A local energy with a node for a quartic single well

(a) A particle on the line has H = −d²/dx² + V with V = 4x⁴ − 2x² + x (ħ²/2m = 1). E₀ < E₁ < … are its levels. Bound the excited level E₁.
(b) As in (a), with V = 9x⁴ − 2x² + x.

Bounds are rounded outwards (lower ones down, upper ones up). Gaps and percentages come from the rounded numbers as printed.

(a) Let ξ = P exp(−∫W dx) have one node. States that vanish at ξ's node form a subspace of codimension one, on which Barta's argument works on each side, so E₁ ≥ inf U with U = Hξ/ξ = V + W′ − W² + (2WP′ − P″)/P. W is chosen to cancel the pole, and primes mean d/dx.

Take P = x + 1/8 and W = 2x + 1/4. Then
  2WP′ − P″ = 4x + 1/2 = 4(x + 1/8)
  V + W′ − W² = 4x⁴ − 6x² + 31/16
  U = 4x⁴ − 6x² + 95/16
  U − 11/3 = 4x⁴ − 6x² + 109/48 = 4(x² − 3/4)² + 1/48 ≥ 0
so E₁ ≥ 11/3 > 3.66.

Upper bound. The eigenvalues of H on any two-dimensional subspace, its Ritz values, lie above E₀ and E₁ in turn. Take φ = e^(−5x²/4) and the orthogonal χ = xφ. Matrix elements are taken as (g, Hh) = ∫(g′h′ + Vgh). Averaging over the normalized φ², x is Gaussian with mean 0 and variance 1/5, so ⟨x⟩ = 0, ⟨x²⟩ = 1/5, ⟨x³⟩ = 0, ⟨x⁴⟩ = 3/25, ⟨x⁵⟩ = 0 and ⟨x⁶⟩ = 3/25. Then
  (φ, Hφ) = ⟨4x⁴ + 17x²/4 + x⟩ = 12/25 + 17/20 = 133/100
  (φ, Hχ) = ⟨4x⁵ + 17x³/4 + x² − 5x/2⟩ = 1/5
  (χ, Hχ) = ⟨4x⁶ + 17x⁴/4 + x³ − 5x² + 1⟩ = 12/25 + 51/100 − 1 + 1 = 99/100
  ‖χ‖² = ⟨x²⟩ = 1/5
The Ritz values solve (E − 133/100)(E − 99/20) = 1/5, so E₀ ≤ 157/50 − √((181/100)² + 1/5) < 1.28 and E₁ ≤ 157/50 + √((181/100)² + 1/5) < 5.01.

So 3.66 ≤ E₁ ≤ 5.01, a gap of 36% of the spacing E₁ − E₀ (3.72). Numerically (uncertified) E₁ ≈ 4.839. On the same scale the lower bound misses it by 32%, and the upper by 4.6%.

(b) Take P = x + 1/20 and W = 3x + 3/20. Then
  2WP′ − P″ = 6x + 3/10 = 6(x + 1/20)
  V + W′ − W² = 9x⁴ − 11x² + x/10 + 1191/400
  U = 9x⁴ − 11x² + x/10 + 3591/400
  U − 27/5 = 9x⁴ − 11x² + x/10 + 1431/400 = 9(x² − 5/8)² + (1/4)(x + 1/5)² + 83/1600 ≥ 0
so E₁ ≥ 27/5 = 5.4.

Upper bound. Take φ = e^(−7x²/4) and the orthogonal χ = xφ. Averaging over the normalized φ², x is Gaussian with mean 0 and variance 1/7, so ⟨x⟩ = 0, ⟨x²⟩ = 1/7, ⟨x³⟩ = 0, ⟨x⁴⟩ = 3/49, ⟨x⁵⟩ = 0 and ⟨x⁶⟩ = 15/343. Then
  (φ, Hφ) = ⟨9x⁴ + 41x²/4 + x⟩ = 27/49 + 41/28 = 395/196
  (φ, Hχ) = ⟨9x⁵ + 41x³/4 + x² − 7x/2⟩ = 1/7
  (χ, Hχ) = ⟨9x⁶ + 41x⁴/4 + x³ − 7x² + 1⟩ = 135/343 + 123/196 − 1 + 1 = 1401/1372
  ‖χ‖² = ⟨x²⟩ = 1/7
The Ritz values solve (E − 395/196)(E − 1401/196) = 1/7, so E₀ ≤ 449/98 − √((503/196)² + 1/7) < 1.99 and E₁ ≤ 449/98 + √((503/196)² + 1/7) < 7.18.

So 5.40 ≤ E₁ ≤ 7.18, a gap of 34% of the spacing E₁ − E₀ (5.21). Numerically (uncertified) E₁ ≈ 7.010. On the same scale the lower bound misses it by 31%, and the upper by 3.3%.